Seven quantum particles joined as a network of 14 bonds: bounds from springs

Seven distinguishable particles of mass 1 move in the three-dimensional continuum at zero total momentum. They are bonded along 12, 16, 17, 24, 25, 34, 35, 36, 37, 46, 47, 56, 57, 67, and H = Σpᵢ²/2mᵢ + Σ_bonds v(r), with ħ = 1. Bound the ground-state energy E for v = −1/r and v = r³.

Bounds are rounded outwards (lower ones down, upper ones up), and the constants in their formulas in the safe direction. Percentages come from the printed numbers.

If the kinetic energy is at least Σap², with each p conjugate to its bond, then E is at least the sum of the lowest levels e(a) of ap² + v. The naive split divides each particle's 1/2m equally among its bonds. Any springs kr²/2 on the bonds give a split that wastes nothing: if their ground state has ⟨r²⟩ = (3/2)D on a bond, then a = kD²/2 and p = Σₗ⟨rₗ·r⟩pₗ/⟨r²⟩ (optimized Hall–Post). In the tables D, a and e are rounded down in turn, and sums count each bond of a row. For k = 1 the normal modes' z = ω² solve (z − 4)(z − 6)(z² − 8z + 14)(z² − 10z + 22) = 0, and are 2.59, 3.27, 4, 5.41, 6, 6.73, so Σω = ΣD ≈ 12.79.
bonds | naive a | D | a
12 | 1/6 + 1/6 = 1/3 | 1.035445 | 0.536073
16, 17 | 1/6 + 1/10 = 4/15 | 0.948099 | 0.449445
24, 25 | 1/6 + 1/8 = 7/24 | 0.993975 | 0.493993
34, 35 | 1/8 + 1/8 = 1/4 | 0.910611 | 0.414606
36, 37 | 1/8 + 1/10 = 9/40 | 0.864735 | 0.373883
46, 47, 56, 57 | 1/8 + 1/10 = 9/40 | 0.874989 | 0.382802
67 | 1/10 + 1/10 = 1/5 | 0.816496 | 0.333332

For v = −1/r, scaling gives e(a) = −0.25/a. The best springs obey k ∝ 1/D^(3/2), solved by iteration (0.07 s) and rounded.
bond | naive e | e at k = 1 | tuned k | D | a | e
12 | −0.7500 | −0.4664 | 0.5 | 1.3814 | 0.4770 | −0.5242
16 (×2) | −0.9375 | −0.5563 | 0.66 | 1.1459 | 0.4333 | −0.5770
24 (×2) | −0.8572 | −0.5061 | 0.57 | 1.2650 | 0.4560 | −0.5483
34 (×2) | −1.0000 | −0.6030 | 0.8 | 1.0090 | 0.4072 | −0.6140
36 (×2) | −1.1112 | −0.6687 | 0.91 | 0.9268 | 0.3908 | −0.6398
46 (×4) | −1.1112 | −0.6531 | 0.86 | 0.9638 | 0.3994 | −0.6260
67 | −1.2500 | −0.7501 | 1 | 0.8695 | 0.3780 | −0.6614
Summing over bonds gives E ≥ −14.2566 (naive), −8.4971 (k = 1) and −8.4478 (tuned k). Parabolas α + 0.202 kr²/2 that touch v lie above it, so envelope theory gives Σα + (3/2)Σω ≤ −11.2584 + 16.6979 × √0.202, and E ≤ −3.7536. A Gaussian with variances sD has ⟨H⟩ ≤ 4.1745/s − 10.941/√s, so E ≤ −7.1688 at s = 0.582. Write it as exp(−ρ²/4s). Any function of this hyperradius ρ sees at most −0.92767∇² − 44.452/ρ in 18 dimensions, the operator that reproduces those terms, so E ≤ −7.3704.
Thus −8.4478 ≤ E ≤ −7.3704. Relative to the best upper bound, the three splits fall short by 93%, 15% and 15%, and the envelope misses by 49%. Tuning the springs closes 4% of the gap left at k = 1.

For v = r³, scaling gives e(a) ≥ 3.45056 a^(3/5). The best springs obey k ∝ √D, solved by iteration (0.08 s) and rounded.
bond | naive e | e at k = 1 | tuned k | D | a | e
12 | 1.784 | 2.37368 | 1 | 1.043750 | 0.544707 | 2.39655
16 (×2) | 1.561 | 2.13548 | 0.96 | 0.969742 | 0.451391 | 2.14102
24 (×2) | 1.647 | 2.26007 | 0.98 | 1.008697 | 0.498560 | 2.27258
34 (×2) | 1.501 | 2.03456 | 0.95 | 0.937153 | 0.417171 | 2.04210
36 (×2) | 1.409 | 1.91218 | 0.93 | 0.894913 | 0.372404 | 1.90764
46 (×4) | 1.409 | 1.93942 | 0.93 | 0.903927 | 0.379944 | 1.93072
67 | 1.313 | 1.78490 | 0.9 | 0.848952 | 0.324323 | 1.75580
Summing over bonds gives E ≥ 20.969 (naive), 28.60084 (k = 1) and 28.60191 (tuned k). Parabolas α + 2.88 kr²/2 that touch v lie below it, so envelope theory gives Σα + (3/2)Σω ≥ −5.274 + 18.681 × √2.88, and E ≥ 26.428. A Gaussian with variances sD has ⟨H⟩ ≤ 4.67044/s + 81.2559 s^(3/2), so E ≤ 28.698 at s = 0.271. Functions of its hyperradius see at most −1.03788∇² + 1.02211 ρ³ in 18 dimensions, so E ≤ 28.674.
Thus 28.60191 ≤ E ≤ 28.674. Relative to the best upper bound, the three splits fall short by 27%, 0.26% and 0.25%, and the envelope misses by 7.8%. Tuning the springs closes 1% of the gap left at k = 1.